Weighted Anderson clusters for the spin-(½, ½, 3/2) Heisenberg branched chain

Each cell n ∈ ℤ has spins aₙ, bₙ and cₙ of lengths ½, ½ and 3/2 (ħ = 1), and

H = Σₙ [aₙ·cₙ + cₙ·aₙ₊₁ + 0.75 aₙ·bₙ].

Bound the ground-state energy per cell, e, by sharing each coupling among its copies in a finite cluster, equally and then optimally.

Gaps and percentage ranges come from the printed, rounded bounds, and the ranges are rounded outwards (lower ends down, upper ends up).

If the translates of K add up to H, then e is at least K's lowest level. All bounds are verified and rounded outwards. On the consecutive sites c₁, a₂, b₂, c₂ (written c₁…c₂), equal shares give

K = a₂·c₂ + c₁·a₂ + (3/4) a₂·b₂.

For total spin 3, with c₁ + a₂ and c₁ + a₂ + b₂ of lengths (1, 3/2), (2, 3/2) or (2, 5/2), the matrix is [[−55/32, 27√15/160, 3√10/10], [27√15/160, 183/160, −√6/10], [3√10/10, −√6/10, 71/80]]. The sectors of K begin at −0.8125 for total spin 0 (2 multiplets), −1.3125 for 1 (4), −1.8125 for 2 (4), −(7 + 2√193)/16 ≈ −2.1741 for 3 (3) and 1.6875 for 4 (1). So e ≥ −2.175.

On c₁…c₃, equal shares give

K = (1/2) (a₂·c₂ + a₃·c₃ + c₁·a₂ + c₂·a₃) + (3/8) (a₂·b₂ + a₃·b₃).

The lowest sectors of K begin at −1.809 for total spin 3/2 (46 multiplets), −1.938 for 5/2 (45), −2.053 for 7/2 (32) and −2.1594 for 9/2 (17). So e ≥ −2.160.

The lowest multiplet has ⟨a₂·c₂⟩ = −0.950 and ⟨a₃·c₃⟩ = −0.992; ⟨c₁·a₂⟩ = −0.992 and ⟨c₂·a₃⟩ = −0.950. To first order, moving part of a positive coupling to a copy with a higher mean raises the level. Optimizing and rounding gives

K = 0.52 a₂·c₂ + 0.48 a₃·c₃ + 0.48 c₁·a₂ + 0.52 c₂·a₃ + 0.375 a₂·b₂ + 0.375 a₃·b₃.

The lowest sectors of K begin at −1.808 for total spin 3/2, −1.936 for 5/2, −2.052 for 7/2 and −2.159 for 9/2. So e ≥ −2.159.

Matrix-product states of bond dimension χ give e ≤ −2.1420 (χ = 2) and −2.1440 (χ = 4 to 48). For 10 of the 20 clusters tried, picked by their results, the table has the lower bound with equal shares, that level's total spin, and the bound with optimized shares. A gap is the distance to −2.1440 as a fraction of |e| ≈ 2.1440.

cluster | spins | states | equal shares | total spin | gap | optimized | gap | time
c₁…c₂ | 4 | 64 | −2.175 | 3 | 1.4% | −2.175 | 1.4% | 0.01 s
c₁…a₃ | 5 | 128 | −2.308 | 5/2 | 7.6% | −2.174 | 1.4% | 0.03 s
a₁…c₂ | 6 | 256 | −2.296 | 3 | 7.1% | −2.174 | 1.4% | 0.04 s
c₁…c₃ | 7 | 1024 | −2.160 | 9/2 | 0.75% | −2.159 | 0.70% | 0.06 s
a₁…b₃ | 8 | 1024 | −2.348 | 3 | 9.5% | −2.174 | 1.4% | 0.1 s
b₁…c₃ | 8 | 2048 | −2.160 | degenerate | 0.75% | −2.159 | 0.70% | 0.09 s
c₁…a₄ | 8 | 2048 | −2.245 | 4 | 4.7% | −2.158 | 0.65% | 0.1 s
a₁…c₃ | 9 | 4096 | −2.234 | 9/2 | 4.2% | −2.158 | 0.65% | 0.3 s
c₁…c₄ | 10 | 16384 | −2.155 | 6 | 0.51% | −2.15161 | 0.35% | 0.5 s
a₁…b₄ | 11 | 16384 | −2.278 | 9/2 | 6.3% | −2.158 | 0.65% | 2 s

So −2.15161 ≤ e ≤ −2.1440. The lower bound comes from the row c₁…c₄, by a separate certificate that is not printed. The cluster a₁…b₃, which cuts c₀·a₁ on the left and a₃·c₃ on the right, leaves an optimized gap of 0.0300, which is 2.1 times the 0.0140 of c₁…a₄, which cuts a₁·c₁ on the left and a₄·c₄, a₄·b₄ on the right. On c₁…a₄ optimizing gains 0.087. With the rest kept equal, reweighting aₙ·cₙ and cₙ·aₙ₊₁ alone recovers over 99.9% of the unrounded gain; aₙ·bₙ alone, under 0.1%.

On c₁…c₄, the rounded shares below, listed from left to right, prove e ≥ −2.1517. This cluster's −2.15161 in the table above uses the shares before rounding. At the optimum, some state of the lowest level gives all copies of a term one mean. The means are uncertified.

term | copies' means at equal shares | new shares | common mean at the optimum | trial state
aₙ·cₙ | −0.95, −0.96, −0.99 | 0.23, 0.57, 0.2 | −0.967 | −0.962
cₙ·aₙ₊₁ | −0.99, −0.96, −0.95 | 0.2, 0.57, 0.23 | −0.967 | −0.962
aₙ·bₙ | −0.29, −0.29, −0.29 | 0.15, 0.45, 0.15 | −0.291 | −0.293

The classical energy is −1.6875, so fluctuations deepen it by 27.0 to 27.6%. Linear spin-wave theory gives −2.1365, above [−2.15161, −2.1440].

With coupling J on aₙ·bₙ, the cluster c₁…c₃ has these rounded best shares. The upper bounds use χ ≤ 16.

J | equal-share bound | shares of aₙ·cₙ | cₙ·aₙ₊₁ | aₙ·bₙ | e ≥ | e ≤
0.375 | −2.062 | 0.52, 0.48 | 0.48, 0.52 | 0.1875, 0.1875 | −2.061 | −2.044
1.125 | −2.278 | 0.52, 0.48 | 0.48, 0.52 | 0.5625, 0.5625 | −2.278 | −2.264
1.5 | −2.417 | 0.52, 0.48 | 0.48, 0.52 | 0.75, 0.75 | −2.416 | −2.403
2.25 | −2.7444 | 0.52, 0.48 | 0.48, 0.52 | 1.125, 1.125 | −2.7440 | −2.7355